An organic radical with 14 nuclei, in a field

An electron spin 1/2 has H = 100 Sᶻ + Σ A S·I (model values, MHz) with 1 × ¹⁴N (I = 1, A = 60), 9 × ¹H (I = 1/2, A = 10), 3 × ¹H (I = 1/2, A = 8) and 1 × ²H (I = 1, A = 5). Bound the lowest energy E at M = Sᶻ + Σ Iᶻ = −7/2, −1/2 and 5/2.

Bounds are rounded outwards (lower ones down, upper ones up), and the pieces' minima and the coefficients in Hψ/ψ are rounded down. Gains and percentages come from the printed bounds.

A star of bonds has no sign problem, so by Perron–Frobenius each group's total spin K is maximal in the lowest state, K = (1, 9/2, 3/2, 1). Give each a piece A S·K + βSᶻ − μm, with m = Sᶻ + Kᶻ. These sum to H − μM if Σβ = 100 + 3μ, and then E ≥ μM + the sum of their minima. Their lower Breit–Rabi levels are −A/4 − μm − ½√(A²(K+½)² + 2Aβm + β²), or AK/2 ± β/2 − μm in the stretched states m = ±(K+½). With μ = 0, β = (83, 0, 10, 7) gives E ≥ −85.656 − 27.500 − 13.358 − 7.172 = −133.686 at every M.

Barta's bound is E ≥ min Hψ/ψ for any ψ > 0, with the off-diagonal elements made negative. View a group as 2K qubits with n up, and take ψ = Π zⁿ. To the diagonal energy, flip-flops add −Σ|A|z(2K − n)/2 with the electron up, and −Σ|A|n/(2z) with it down.

M = −7/2. The basis state Sᶻ = −1/2, Kᶻ = (1, −3/2, −3/2, −1) gives E ≤ −(100 + 60×1 − 10×3/2 − 8×3/2 − 5×1)/2 = −64. With μ = −5 the minima are:
  A = 60, β = 16, at m = 1/2: −15 + 2.5 − ½√(90² + 960 + 16²) ≥ −60.760
  A = 10, β = 49, at m = −3: −2.5 − 15 − ½√(50² − 2940 + 49²) ≥ −39.642
  A = 8, β = 15, at m = −1: −2 − 5 − ½√(16² − 240 + 15²) ≥ −14.763
  A = 5, β = 5, at m = −3/2 (stretched): 2.5 − 2.5 − 7.5 ≥ −7.500
So E ≥ −60.760 − 39.642 − 14.763 − 7.500 + 17.5 = −105.165. With z = (1.4, 0.82, 0.56, 1), Hψ/ψ is at least:
  electron up, Σn = 4: −143.62 + 72n₁ + 9.1n₂ + 6.24n₃ + 5n₄, least at (0, 0, 2, 2): −121.14
  electron down, Σn = 5: 11 − 51.429n₁ − 11.098n₂ − 11.143n₃ − 5n₄, least at (2, 0, 3, 0): −125.287
So E ≥ −125.287 by Barta. Diagonalizing 58 states certifies [−88.01, −88.00], with ⟨Kᶻ⟩ ≈ (0.62, −1.90, −1.01, −0.91).

M = −1/2. The basis state Sᶻ = −1/2, Kᶻ = (1, 3/2, −3/2, −1) gives E ≤ −(100 + 60×1 + 10×3/2 − 8×3/2 − 5×1)/2 = −79. With μ = −3.3 the minima are:
  A = 60, β = 27, at m = 1/2: −15 + 1.65 − ½√(90² + 1620 + 27²) ≥ −64.461
  A = 10, β = 40.1, at m = −1: −2.5 − 3.3 − ½√(50² − 802 + 40.1²) ≥ −34.549
  A = 8, β = 16, at m = 0: −2 − ½√(16² + 16²) ≥ −13.314
  A = 5, β = 7, at m = −1/2: −1.25 − 1.65 − ½√(7.5² − 35 + 7²) ≥ −7.091
So E ≥ −64.461 − 34.549 − 13.314 − 7.091 + 1.65 = −117.765. With z = (1.6, 1.5, 1, 1), Hψ/ψ is at least:
  electron up, Σn = 7: −191.5 + 78n₁ + 12.5n₂ + 8n₃ + 5n₄, least at (0, 2, 3, 2): −132.5
  electron down, Σn = 8: 11 − 48.75n₁ − 8.334n₂ − 8n₃ − 5n₄, least at (2, 6, 0, 0): −136.504
So E ≥ −136.504 by Barta. Diagonalizing 72 states certifies [−99.339, −99.338], with ⟨Kᶻ⟩ ≈ (0.74, 0.38, −0.45, −0.82).

M = 5/2. The basis state Sᶻ = −1/2, Kᶻ = (1, 9/2, −3/2, −1) gives E ≤ −(100 + 60×1 + 10×9/2 − 8×3/2 − 5×1)/2 = −94. With μ = −2.2 the minima are:
  A = 60, β = 44, at m = 1/2: −15 + 1.1 − ½√(90² + 2640 + 44²) ≥ −70.194
  A = 10, β = 28.4, at m = 2: −2.5 + 4.4 − ½√(50² + 1136 + 28.4²) ≥ −31.427
  A = 8, β = 12, at m = 0: −2 − ½√(16² + 12²) ≥ −12.000
  A = 5, β = 9, at m = −1/2: −1.25 − 1.1 − ½√(7.5² − 45 + 9²) ≥ −7.153
So E ≥ −70.194 − 31.427 − 12.000 − 7.153 − 5.5 = −126.274. With z = (1.9, 2.9, 1.5, 1), Hψ/ψ is at least:
  electron up, Σn = 10: −278.5 + 87n₁ + 19.5n₂ + 10n₃ + 5n₄, least at (0, 5, 3, 2): −141
  electron down, Σn = 11: 11 − 45.79n₁ − 6.725n₂ − 6.667n₃ − 5n₄, least at (2, 9, 0, 0): −141.105
So E ≥ −141.105 by Barta. Diagonalizing 67 states certifies [−108.764, −108.763], with ⟨Kᶻ⟩ ≈ (0.84, 2.46, 0.31, −0.71).

Each bound's distance from the upper end of E's enclosure, relative to that end's gain below the basis state. The last two bounds optimize a log ψ that is quadratic in the n's:
M | gain | pieces | Barta | quadratic, lower | quadratic, upper
−7/2 | 24 | 72% | 155% | −90.45 (10%) | −87.88 (0.50%)
−1/2 | 20.338 | 91% | 183% | −101.75 (12%) | −99.261 (0.38%)
5/2 | 14.763 | 119% | 219% | −110.84 (14%) | −108.713 (0.34%)